Order of two Bloch levels at Y in a rectangular lattice with plane group p2mm

A particle in the infinite continuum has H = −∇² + V, with

V = −0.3 C₁ − 0.3 C₂
C₁ = cos y
C₂ = cos x cos y

The coordinates are the phases bᵢ·r of the cell's reciprocal basis, so ∇² = ∂x² + 0.75∂y², with energies in units of ħ²b₁²/2m. Reciprocal vectors G = (h, j) have integer entries, and |G|² = h² + 0.75j².

At Bloch vector k = (0, 1/2), sector A is even under (x, y) → (−x, y), and odd under (−x, −y). Sector B is even under (−x, y) and (x, −y). Bound their lowest levels, E_A and E_B, and Δ = E_B − E_A.

Bounds are rounded outwards (lower ones down, upper ones up). Percentages, and bounds on Δ for this V, come from the printed numbers.

Term by term, V ≥ v = −(0.3×1 + 0.3×1) = −0.6.

Sector A has symmetrized waves of kinetic energy 0.1875, 1.1875, 1.6875, …, of which six are needed.

function | kinetic energy t | mean square
f₁ = sin(y/2) | 0.1875 | 1/2
f₂ = cos x sin(y/2) | 1.1875 | 1/4
f₃ = sin(3y/2) | 1.6875 | 1/2
f₄ = cos x sin(3y/2) | 2.6875 | 1/4
f₅ = sin(5y/2) | 4.6875 | 1/2
f₆ = cos x sin(5y/2) | 5.6875 | 1/4

C₁f₁ = −(1/2) f₁ + (1/2) f₃
C₂f₁ = −(1/2) f₂ + (1/2) f₄
Vf₁ = 0.15 f₁ + 0.15 f₂ − 0.15 f₃ − 0.15 f₄
C₁f₃ = (1/2) f₁ + (1/2) f₅
C₂f₃ = (1/2) f₂ + (1/2) f₆
Vf₃ = −0.15 f₁ − 0.15 f₂ − 0.15 f₅ − 0.15 f₆

So f₁ has energy θ = 0.1875 + 0.15 = 0.3375, and squared couplings (after normalization) w₂ = 0.15²/2 = 0.01125, w₃ = 0.15² = 0.0225 and w₄ = 0.15²/2 = 0.01125. Orthogonal to f₁ and f₃, H ≥ t + v ≥ 1.1875 − 0.6 = 0.5875. So E = 0.2847 is a lower bound if the Schur complement of H − E on f₁ and f₃ is nonnegative. Each other function lowers that by at most the product of its couplings over t + v − E, which leaves 1/2 × [[a, b], [b, c]], with
a = 0.0528 − 0.01125/0.3028 − 0.01125/1.8028 ≥ 0.0094
c = 1.4028 − 0.01125/0.3028 − 0.0225/3.8028 − 0.01125/4.8028 ≥ 1.35738
|b| = |−0.15 + 0.01125/0.3028| ≤ 0.11285
As a > 0 and ac ≥ b², E_A ≥ 0.2847. From above, f₁ + u f₃ has energy (0.3375 − 0.3 u + 1.6875 u²)/(1 + u²), and u = 0.11 gives E_A ≤ 0.3211.

Sector B starts at t = 0.1875, 1.1875, 1.6875, …, of which six are needed.

function | t | mean square
g₁ = cos(y/2) | 0.1875 | 1/2
g₂ = cos x cos(y/2) | 1.1875 | 1/4
g₃ = cos(3y/2) | 1.6875 | 1/2
g₄ = cos x cos(3y/2) | 2.6875 | 1/4
g₅ = cos(5y/2) | 4.6875 | 1/2
g₆ = cos x cos(5y/2) | 5.6875 | 1/4

C₁g₁ = (1/2) g₁ + (1/2) g₃
C₂g₁ = (1/2) g₂ + (1/2) g₄
Vg₁ = −0.15 g₁ − 0.15 g₂ − 0.15 g₃ − 0.15 g₄
C₁g₃ = (1/2) g₁ + (1/2) g₅
C₂g₃ = (1/2) g₂ + (1/2) g₆
Vg₃ = −0.15 g₁ − 0.15 g₂ − 0.15 g₅ − 0.15 g₆

Here θ = 0.1875 − 0.15 = 0.0375, and w₂ = 0.15²/2 = 0.01125, w₃ = 0.15² = 0.0225 and w₄ = 0.15²/2 = 0.01125. Keeping g₁ and g₃, with E = −0.0041 below 1.1875 − 0.6:
a = 0.0416 − 0.01125/0.5916 − 0.01125/2.0916 ≥ 0.0172
c = 1.6916 − 0.01125/0.5916 − 0.0225/4.0916 − 0.01125/5.0916 ≥ 1.66487
|b| = |−0.15 − 0.01125/0.5916| ≤ 0.16902
As a > 0 and ac ≥ b², E_B ≥ −0.0041. From above, g₁ + u g₃ has energy (0.0375 − 0.3 u + 1.6875 u²)/(1 + u²), and u = 0.09 gives E_B ≤ 0.0240.

So far −0.3252 ≤ Δ ≤ −0.2607, which already puts B lower. Now let P project on a sector's n functions of least kinetic energy, listed above or not. Ritz's upper bound ignores the rest. Schur's lower bound keeps the couplings to them, but lowers V to −0.6 among them. Aronszajn's lowers W = V + 0.6 ≥ 0 to WP(PWP)⁻¹PW, and also bounds the second level, which Temple's inequality needs.

sector | n | Ritz (upper) | Schur | Aronszajn | Temple | (upper − best lower)/splitting | time
A | 1 | 0.338 | 0.268 | 0.273 | 0.183 | 21% | 3 ms
A | 3 | 0.3124 | 0.3075 | 0.3076 | 0.3033 | 1.6% | 4 ms
A | 8 | 0.3086545 | 0.3086532 | 0.3086532 | 0.3086445 | 0.00043% | 4 ms
B | 1 | 0.038 | −0.008 | −0.004 | −0.040 | 14% | 3 ms
B | 3 | 0.0110 | 0.0037 | 0.0041 | −0.0042 | 2.3% | 3 ms
B | 8 | 0.0052405 | 0.0052385 | 0.0052385 | 0.0052250 | 0.00066% | 3 ms

Hence −0.3034160 ≤ Δ ≤ −0.3034127, and B is lower. Among all the levels at this k (uncertified), E_A is band 2 and E_B is band 1.

First-order perturbation theory gives Δ = −0.3. Second order gives 0.3375 − 0.01125/1 − 0.0225/1.5 − 0.01125/2.5 ≈ 0.30675 for A, which is provably too low, by about 0.63% of |Δ|. For B it gives 0.0375 − 0.01125/1 − 0.0225/1.5 − 0.01125/2.5 ≈ 0.00675, which is provably too high, by about 0.50% of |Δ|.

With λV in place of V, second order predicts Δ ≈ −0.3 λ.

λ | predicted | certified Δ
−1 | 0.300 | [0.303, 0.304]
0.25 | −0.0750 | [−0.0751, −0.0750]
0.5 | −0.150 | [−0.151, −0.150]
1 | −0.300 | [−0.304, −0.303]
2 | −0.600 | [−0.623, −0.622]
4 | −1.20 | [−1.29, −1.28]